Quenched free energy of a disordered hard-core gas on a chain

No two neighbouring sites of an infinite chain may both be occupied. A step adds a site, with weight u if occupied or v if empty. Steps are independently of type A with u = 4, B with u = 1 or C with u = 6, equally likely, and v = 1 throughout. Bound γ = lim ⟨ln Z⟩/N = −βf per step.

Bounds are rounded outwards (lower ones down, upper ones up), and the gaps between them come from the printed numbers.

The state is the last site, empty or occupied. From the old state (row) to the new (column), the transfer matrices are A = [1 4; 1 0], B = [1 1; 1 0] and C = [1 6; 1 0].

By Jensen, averaging Z itself bounds γ from above: (1/3)A + (1/3)B + (1/3)C = [3 11; 3 0]/3 has the characteristic polynomial 3λ² − 3λ − 11 and top eigenvalue (3 + √141)/6 ≈ 2.4791, so γ ≤ 0.9079. Multiplying each type's matrix by some c > 0 only adds ⟨ln c⟩ to γ, but can improve this annealed bound (Morita). Annealing shifts the types' frequencies to 0.3447, 0.2427 and 0.4126, and c = (5, 7, 4) counters that. It gives [16 51; 16 0]/3, with eigenvalue (8 + 4√55)/3 ≈ 12.5549, and subtracting (1/3) ln 5 + (1/3) ln 7 + (1/3) ln 4 leaves γ ≤ 0.8829. Such weights on runs of 2 and 3 steps give 0.88103 and 0.88059. From below, ln Z is convex in the entries' logarithms, so each entry may be replaced by its geometric mean: [1 2.8845; 1 0] has eigenvalue 2.27045, and γ ≥ 0.8199.

End the product of matrices with the column e = (3, 1), which doesn't change γ. A step M after the k steps W multiplies Z by a weighted mean of the ratios of WMe's components to We's, whatever came earlier. So the mean logarithms of the least and greatest ratio bound γ.
k = 0: Ae = (7, 3): 7/3 to 3; Be = (4, 3): 4/3 to 3; Ce = (9, 3): 3. So (1/3) ln(7/3) + (1/3) ln(4/3) + (1/3) ln 3 ≤ γ ≤ ln 3, or 0.744 ≤ γ ≤ 1.099.
k = 1: AAe = (19, 7): 7/3 to 19/7; ABe = (16, 4): 4/3 to 16/7; ACe = (21, 9): 3; BAe = (10, 7): 7/3 to 5/2; BBe = (7, 4): 4/3 to 7/4; BCe = (12, 9): 3; CAe = (25, 7): 7/3 to 25/9; CBe = (22, 4): 4/3 to 22/9; CCe = (27, 9): 3. So 0.744 ≤ γ ≤ 0.946.
k = 2: AAAe = (47, 19): 47/19 to 19/7; AABe = (32, 16): 32/19 to 16/7; AACe = (57, 21): 3; ABAe = (38, 10): 19/8 to 5/2; ABBe = (23, 7): 23/16 to 7/4; ABCe = (48, 12): 3; ACAe = (53, 25): 53/21 to 25/9; ACBe = (38, 22): 38/21 to 22/9; ACCe = (63, 27): 3; BAAe = (26, 19): 13/5 to 19/7; BABe = (20, 16): 2 to 16/7; BACe = (30, 21): 3; BBAe = (17, 10): 17/7 to 5/2; BBBe = (11, 7): 11/7 to 7/4; BBCe = (21, 12): 3; BCAe = (32, 25): 8/3 to 25/9; BCBe = (26, 22): 13/6 to 22/9; BCCe = (36, 27): 3; CAAe = (61, 19): 61/25 to 19/7; CABe = (40, 16): 8/5 to 16/7; CACe = (75, 21): 3; CBAe = (52, 10): 26/11 to 5/2; CBBe = (31, 7): 31/22 to 7/4; CBCe = (66, 12): 3; CCAe = (67, 25): 67/27 to 25/9; CCBe = (46, 22): 46/27 to 22/9; CCCe = (81, 27): 3. So 0.844 ≤ γ ≤ 0.946.

Gaps are relative to the plain annealed bound's excess over the last row's midpoint, 0.0274.
k | sequences | γ ≥ | γ ≤ | gap | time
2 | 27 | 0.844 | 0.946 | 372% | <0.01 s
3 | 81 | 0.844 | 0.899 | 201% | <0.01 s
4 | 243 | 0.870 | 0.899 | 106% | <0.01 s
5 | 729 | 0.870 | 0.886 | 58% | <0.01 s
6 | 2,187 | 0.8777 | 0.8854 | 28% | 0.01 s
7 | 6,561 | 0.8777 | 0.8818 | 15% | 0.04 s
8 | 19,683 | 0.8796 | 0.8818 | 8.0% | 0.1 s
10 | 177,147 | 0.88020 | 0.88077 | 2.1% | 1 s

The periodic chain ABC = [6 30; 2 6] grows at 0.8736 per step, below γ. Long pure stretches, with eigenvalues (1 + √17)/2, (1 + √5)/2 and 3, give 0.8401, below γ.